Spin conditions in density-matrix bounds: HSiOH⁺ with its H1–O–Si–H2 dihedral at 90°, (5e, 5o)

The model geometry is planar Cs, with these bond lengths in Å: Si–O 1.59; O–H1 0.97; Si–H2 1.51. Angles: H1–O–Si 137°, H2–Si–O 111°. Dihedral: H1–O–Si–H2 180°. From there the two halves turn rigidly about Si–O, until the dihedral H1–O–Si–H2 is 90°. H is the Coulomb Hamiltonian of 5 electrons in the 5 natural orbitals of a doublet CASSCF/cc-pVDZ solution, with 9 inner orbitals kept full. This finite model is defined by its integrals in double precision, and its lower bounds say nothing about the continuum.

Orbitals (main atomic weights; outer means beyond the valence shells):
1: on O; O 2p 86%, Si 3p 8%
2: on O; O 2p 82%, Si 3p 12%
3: on Si; Si 3p 49%, Si 3s 31%
4: partly outer O p
5: outer O p

The determinant Φ with occupations |22100⟩ and unpaired spins up lies at −364.6464 hartree. E is H's lowest doublet eigenvalue, in millihartree (mEh) from there, and −E will be called the correlation energy. How much does each way of imposing the spin tighten the lower bound, and can the bounds order the doublet and the quartet of this H?

Energy bounds are rounded outwards (lower ones down, upper ones up). The gaps and percentages that follow come from the printed numbers.

⟨H⟩ is linear in the one- and two-electron density matrices (the moments), so its minimum under conditions that every state obeys is a lower bound, here certified in interval arithmetic. The minimizing moments are called the optimum. With annihilators a, occupations n = a†a and their total N, ⟨B†B⟩ ≥ 0 for any linear combination B of monomials aa (D), a†a† (Q) or a†a (G). For aaa (T1) or a†aa (T2), the three-electron terms cancel in ⟨B†B + BB†⟩ ≥ 0. T2′ is ⟨B†B + CC†⟩ ≥ 0, where C is of type a†aa and B adds single annihilators to it.

Full CI (75 doublet functions) gives a state Ψ with the leading weights |22100⟩ 0.977, |11111⟩ 0.0067, |20120⟩ 0.0065, |02102⟩ 0.0036, |11210⟩ 0.0016, |02201⟩ 0.00092 and occupations 1.980, 1.975, 1.003, 0.025, 0.018. Ψ proves E ≤ −51.723 and is numerically exact, so a lower bound's gap to that is its own slack. The lowest quartet (led by |21110⟩ 0.537, |12110⟩ 0.440) is at most 620.755 and the lowest sextet (led by |11111⟩ 1.00) is at most 1520.3.

With only ⟨X(N − 5)⟩ = 0, for X = 1 or a†a, every spin is admitted. ⟨X(S_z − 1/2)⟩ = 0 admits every S ≥ 1/2. ⟨S²⟩ = 3/4 can also be put on spin-averaged moments. One can also fix ⟨S²⟩ together with any S_z of the doublet. In the top component, S_z = 1/2, which is Ψ's and has 3 ↑ and 2 ↓ electrons, ⟨S₋S₊⟩ = 3/4 − 1/2×3/2 = 0, so ⟨XS₊⟩ = 0 as well.

Lower bounds on E, with gaps over the correlation energy:
imposed | moments | DQG | DQG+T1 | DQG+T1+T2′ | seconds | ⟨S²⟩ at DQG
no spin | 190 | −54.80 (5.9%) | −52.503 (1.5%) | −51.876 (0.30%) | 0.08/0.1/0.5 | 0.71
S², averaged | 190 | −54.42 (5.2%) | −52.430 (1.4%) | −51.875 (0.29%) | 0.07/0.1/0.5 | 0.75
S_z = 1/2 alone | 465 | −52.612 (1.7%) | −52.214 (0.95%) | −51.778 (0.11%) | 0.3/0.4/2.4 | 0.75
S², S_z = 1/2, S₊ | 465 | −52.574 (1.6%) | −52.211 (0.94%) | −51.775 (0.10%) | 0.3/0.4/2.2 | 0.75

The top component closes 68% of the averaged DQG gap.

Even in the top component, the DQG optimum violates T1, for example on orbitals 1, 2 [on O], 3 [on Si], 4 [partly outer O p] and 5 [outer O p]. Take B₁ = a₄↑a₃↓a₂↓, B₂ = a₅↓a₄↓a₁↑ and B₃ = a₄↓a₄↑a₂↓, with {B₁†, B₂} = 0 (braces are anticommutators).
rounded mean of | Ψ | DQG
{B₁†, B₁} = n₂↓n₃↓n₄↑ + (1−n₂↓)(1−n₃↓)(1−n₄↑) = 1 − n₂↓ − n₃↓ − n₄↑ + n₂↓n₃↓ + n₂↓n₄↑ + n₃↓n₄↑ | 0.00471 | 0.00480
{B₂†, B₂} = n₁↑n₄↓n₅↓ + (1−n₁↑)(1−n₄↓)(1−n₅↓) | 0.00368 | 0.00360
{B₃†, B₃} = n₂↓n₄↑n₄↓ + (1−n₂↓)(1−n₄↑)(1−n₄↓) | 0.00079 | 0.00057
{B₁†, B₃} = −[n₂↓n₄↑ − (1−n₂↓)(1−n₄↑)]a†₃↓a₄↓ = (1 − n₂↓ − n₄↑)a†₃↓a₄↓ | −0.00147 | −0.00156
{B₂†, B₃} = −[n₄↓ + (1−n₄↓)]a†₁↑a†₅↓a₄↑a₂↓ = −a†₁↑a†₅↓a₄↑a₂↓ | 0.00076 | 0.00086
For B = B₁ − B₂ + 3B₃, the last column gives ⟨B†B + BB†⟩ = 0.00480 + 0.00360 + 9×0.00057 − 6×0.00156 − 6×0.00086 = −0.00099, against 0.00212 in Ψ. Alone, this 3×3 block gains next to nothing.

There too, the DQG optimum violates T2, for example on orbitals 1, 2 [on O], 3 [on Si], 4 [partly outer O p] and 5 [outer O p]. Take B₁ = a†₄↑a₅↓a₂↓, B₂ = a†₄↑a₃↓a₂↓, B₃ = a†₄↑a₄↓a₁↓ and B₄ = a†₂↑a₂↓a₁↓.
rounded mean of | Ψ | DQG
{B₁†, B₁} = n₂↓(1−n₄↑)n₅↓ + (1−n₂↓)n₄↑(1−n₅↓) = n₄↑ − n₂↓n₄↑ + n₂↓n₅↓ − n₄↑n₅↓ | 0.01154 | 0.01212
{B₂†, B₂} = n₂↓n₃↓(1−n₄↑) + (1−n₂↓)(1−n₃↓)n₄↑ | 0.00829 | 0.00884
{B₃†, B₃} = n₁↓(1−n₄↑)n₄↓ + (1−n₁↓)n₄↑(1−n₄↓) | 0.00560 | 0.00579
{B₄†, B₄} = n₁↓(1−n₂↑)n₂↓ + (1−n₁↓)n₂↑(1−n₂↓) | 0.00335 | 0.00330
{B₁†, B₂} = [n₂↓(1−n₄↑) − (1−n₂↓)n₄↑]a†₅↓a₃↓ = (n₂↓ − n₄↑)a†₅↓a₃↓ | 0.00182 | 0.00176
{B₁†, B₃} = [(1−n₄↑) + n₄↑]a†₂↓a†₅↓a₄↓a₁↓ = a†₂↓a†₅↓a₄↓a₁↓ | 0.00691 | 0.00720
{B₁†, B₄} = −[n₂↓ + (1−n₂↓)]a†₂↑a†₅↓a₄↑a₁↓ = −a†₂↑a†₅↓a₄↑a₁↓ | −0.00528 | −0.00559
{B₂†, B₃} = [(1−n₄↑) + n₄↑]a†₂↓a†₃↓a₄↓a₁↓ = a†₂↓a†₃↓a₄↓a₁↓ | 0.00420 | 0.00444
{B₂†, B₄} = −[n₂↓ + (1−n₂↓)]a†₂↑a†₃↓a₄↑a₁↓ = −a†₂↑a†₃↓a₄↑a₁↓ | −0.00332 | −0.00339
{B₃†, B₄} = [n₁↓ + (1−n₁↓)]a†₂↑a†₄↓a₄↑a₂↓ = a†₂↑a†₄↓a₄↑a₂↓ | −0.00411 | −0.00408
For B = 3B₁ + 2B₂ − 2B₃ + 4B₄, the last column gives ⟨B†B + BB†⟩ = 9×0.01212 + 4×0.00884 + 4×0.00579 + 16×0.00330 + 12×0.00176 − 12×0.00720 − 24×0.00559 − 8×0.00444 − 16×0.00339 + 16×0.00408 = −0.00352, against 0.00426 in Ψ. Alone, this 4×4 block gives E ≥ −52.570, closing 0.5% of the gap.

With averaged moments, the DQG optimum violates T1, for example on orbitals 2 [on O], 3 [on Si] and 4 [partly outer O p]. Take B₁ = a₄↑a₃↑a₂↓ and B₂ = a₄↑a₃↓a₂↑.
rounded mean of | averaged Ψ | DQG
{B₁†, B₁} = n₂↓n₃↑n₄↑ + (1−n₂↓)(1−n₃↑)(1−n₄↑) = 1 − n₂↓ − n₃↑ − n₄↑ + n₂↓n₃↑ + n₂↓n₄↑ + n₃↑n₄↑ | 0.0046 | 0.0022
{B₂†, B₂} = n₂↑n₃↓n₄↑ + (1−n₂↑)(1−n₃↓)(1−n₄↑) | 0.0006 | −0.0007
{B₁†, B₂} = [n₄↑ + (1−n₄↑)]a†₂↓a†₃↑a₃↓a₂↑ = a†₂↓a†₃↑a₃↓a₂↑ | 0.0000 | 0.0029
The last column's −0.0007 for B₂ is already impossible, and the cross term makes it worse. For B = B₁ − B₂, ⟨B†B + BB†⟩ = 0.0022 − 0.0007 − 2×0.0029 = −0.0043, against 0.0052 in the averaged Ψ.

The quartet is bounded with averaged moments and ⟨S²⟩ = 15/4. With the top component's bounds and the two trial energies, that encloses its height above the doublet.
conditions | quartet ≥ | at least | at most
DQG | 528.5 | 528.5 − (−51.723) = 580.223 | 620.755 − (−52.574) = 673.329
DQG+T1 | 537.0 | 537.0 − (−51.723) = 588.723 | 620.755 − (−52.211) = 672.966
DQG+T1+T2′ | 537.1 | 537.1 − (−51.723) = 588.823 | 620.755 − (−51.775) = 672.530
DQG proves that the doublet is the lower of the two in these orbitals, and the last rung pins the splitting to a width of 83.707, or 12% of the trial energies' difference.